Order of two Bloch levels at k = (1, 0, 0) in a base-centred orthorhombic lattice with space group Cmcm

A particle in the infinite continuum has H = −∇² + V, with

V = −0.4 C₁ − 0.2 C₂ + 0.4 C₃
C₁ = cos x cos y
C₂ = cos 2x
C₃ = cos x sin y sin z

The coordinates are the phases bᵢ·r of the conventional cell's reciprocal basis, so ∇² = ∂x² + 1.5∂y² + 2∂z², with energies in units of ħ²b₁²/2m. Reciprocal vectors G = (h, j, l) have integer entries with h + j even, and |G|² = h² + 1.5j² + 2l².

At Bloch vector k = (1, 0, 0), sector A is even under (x, y, z) → (−x, y, z), (x, −y, z + π) and (x, −y, −z). Sector B is even under (x, −y, z + π) and (x, −y, −z), and odd under (−x, y, z). Bound their lowest levels, E_A and E_B, and Δ = E_B − E_A.

Bounds are rounded outwards (lower ones down, upper ones up). Percentages and bounds on Δ come from the printed numbers.

Term by term V ≥ −(0.4×1 + 0.2×1 + 0.4×1) = −1, and subdividing the cell proves V ≥ v = −0.766.

Sector A has symmetrized waves of kinetic energy 1, 1.5, 3.5, …, of which eight are needed.

function | kinetic energy t | mean square
f₁ = cos x | 1 | 1/2
f₂ = cos y | 1.5 | 1/2
f₃ = sin y sin z | 3.5 | 1/4
f₄ = cos 2x cos y | 5.5 | 1/4
f₅ = cos x cos 2y | 7 | 1/4
f₆ = cos 2x sin y sin z | 7.5 | 1/8
f₇ = cos 3x | 9 | 1/2
f₈ = cos x sin 2y sin z | 9 | 1/8

C₁f₁ = (1/2) f₂ + (1/2) f₄
C₂f₁ = (1/2) f₁ + (1/2) f₇
C₃f₁ = (1/2) f₃ + (1/2) f₆
Vf₁ = −0.1 f₁ − 0.2 f₂ + 0.2 f₃ − 0.2 f₄ + 0.2 f₆ − 0.1 f₇
C₁f₂ = (1/2) f₁ + (1/2) f₅
C₂f₂ = f₄
C₃f₂ = (1/2) f₈
Vf₂ = −0.2 f₁ − 0.2 f₄ − 0.2 f₅ + 0.2 f₈

So f₁ has energy θ = 1 − 0.1 = 0.9, and squared couplings (after normalization) w₂ = 0.2² = 0.04, w₃ = 0.2²/2 = 0.02, w₄ = 0.2²/2 = 0.02, w₆ = 0.2²/4 = 0.01 and w₇ = 0.1² = 0.01. Orthogonal to f₁ and f₂, H ≥ t + v ≥ 3.5 − 0.766 = 2.734. So E = 0.818 is a lower bound if the Schur complement of H − E on f₁ and f₂ is nonnegative. Each other function lowers that by at most the product of its couplings over t + v − E, which leaves 1/2 × [[a, b], [b, c]], with
a = 0.082 − 0.02/1.916 − 0.02/3.916 − 0.01/5.916 − 0.01/7.416 ≥ 0.0634
c = 0.682 − 0.02/3.916 − 0.02/5.416 − 0.01/7.416 ≥ 0.6718
|b| = |−0.2 − 0.02/3.916| ≤ 0.2052
As a > 0 and ac ≥ b², E_A ≥ 0.818. From above, f₁ + u f₂ has energy (0.9 − 0.4 u + 1.5 u²)/(1 + u²), and u = 0.3 gives E_A ≤ 0.840.

Sector B starts at t = 1, 5.5, 7, …, of which nine are needed.

function | t | mean square
g₁ = sin x | 1 | 1/2
g₂ = sin 2x cos y | 5.5 | 1/4
g₃ = sin x cos 2y | 7 | 1/4
g₄ = sin 2x sin y sin z | 7.5 | 1/8
g₅ = sin 3x | 9 | 1/2
g₆ = sin x sin 2y sin z | 9 | 1/8
g₇ = sin 3x cos 2y | 15 | 1/4
g₈ = sin 3x sin 2y sin z | 17 | 1/8
g₉ = sin 4x cos y | 17.5 | 1/4

C₁g₁ = (1/2) g₂
C₂g₁ = −(1/2) g₁ + (1/2) g₅
C₃g₁ = (1/2) g₄
Vg₁ = 0.1 g₁ − 0.2 g₂ + 0.2 g₄ − 0.1 g₅
C₁g₂ = (1/4) g₁ + (1/4) g₃ + (1/4) g₅ + (1/4) g₇
C₂g₂ = (1/2) g₉
C₃g₂ = (1/4) g₆ + (1/4) g₈
Vg₂ = −0.1 g₁ − 0.1 g₃ − 0.1 g₅ + 0.1 g₆ − 0.1 g₇ + 0.1 g₈ − 0.1 g₉

Here θ = 1 + 0.1 = 1.1, and w₂ = 0.2²/2 = 0.02, w₄ = 0.2²/4 = 0.01 and w₅ = 0.1² = 0.01. Keeping g₁ and g₂, with E = 1.0921 below 7 − 0.766:
a = 0.0079 − 0.01/5.6419 − 0.01/7.1419 ≥ 0.00472
c = 2.20395 − 0.005/5.1419 − 0.0125/7.1419 − 0.005/13.1419 − 0.0025/15.1419 − 0.005/15.6419 ≥ 2.20036
|b| = |−0.1 − 0.01/7.1419| ≤ 0.10141
As a > 0 and ac ≥ b², E_B ≥ 1.0921. From above, g₁ + u g₂ has energy (1.1 − 0.2 u + 2.75 u²)/(1 + 0.5 u²), and u = 0.045 gives E_B ≤ 1.0955.

So far 0.2521 ≤ Δ ≤ 0.2775, which already puts A lower. Now let P project on a sector's n functions of least kinetic energy, listed above or not. Ritz's upper bound ignores the rest. Schur's lower bound keeps the couplings to them, but lowers V to −0.766 among them. Aronszajn's lowers W = V + 0.766 ≥ 0 to WP(PWP)⁻¹PW, and also bounds the second level, which Temple's inequality needs.

sector | n | Ritz (upper) | Schur | Aronszajn | Temple | (upper − best lower)/splitting | time
A | 1 | 0.90 | 0.59 | 0.63 | 0.16 | 100% | 5 ms
A | 3 | 0.833 | 0.821 | 0.821 | 0.758 | 4.4% | 4 ms
A | 9 | 0.8226223 | 0.8226155 | 0.8226156 | 0.8224854 | 0.0025% | 4 ms
A | 22 | 0.82261598 | 0.82261585 | 0.82261585 | 0.82261232 | 4.8×10⁻⁵% | 5 ms
B | 1 | 1.1000 | 1.0913 | 1.0914 | 1.0890 | 3.2% | 4 ms
B | 3 | 1.0955 | 1.0921 | 1.0921 | 1.0906 | 1.3% | 4 ms
B | 7 | 1.0924742 | 1.0924703 | 1.0924704 | 1.0924606 | 0.0014% | 4 ms

Hence 0.26985442 ≤ Δ ≤ 0.26985835, and A is lower. Among all the levels at this k (uncertified), E_A is band 1 and E_B is band 2.

First-order perturbation theory gives Δ = 0.2. Second order gives 0.9 − 0.04/0.5 − 0.02/2.5 − 0.02/4.5 − 0.01/6.5 − 0.01/8 ≈ 0.80477 for A, which is provably too low, by about 6.6% of |Δ|. For B it gives 1.1 − 0.02/4.5 − 0.01/6.5 − 0.01/8 ≈ 1.09277, which is provably too high, by about 0.11% of |Δ|.

Against E_A ≈ 0.822615861 (from a more precise calculation), at n = 9 the Ritz value, 0.822622209, is 0.000006348 too high and the Schur bound, 0.822615591, is 0.000000270 too low. The omitted part of the state has mean kinetic energy 17 and mean potential −0.14 (uncertified), where the bound assumes −0.766. Giving every omitted function the least of their kinetic energies, 9.5, makes the Schur bound 0.822609581, which multiplies its error by 23. Using the floor −1 instead makes the Schur bound 0.822615485, which multiplies its error by 1.4.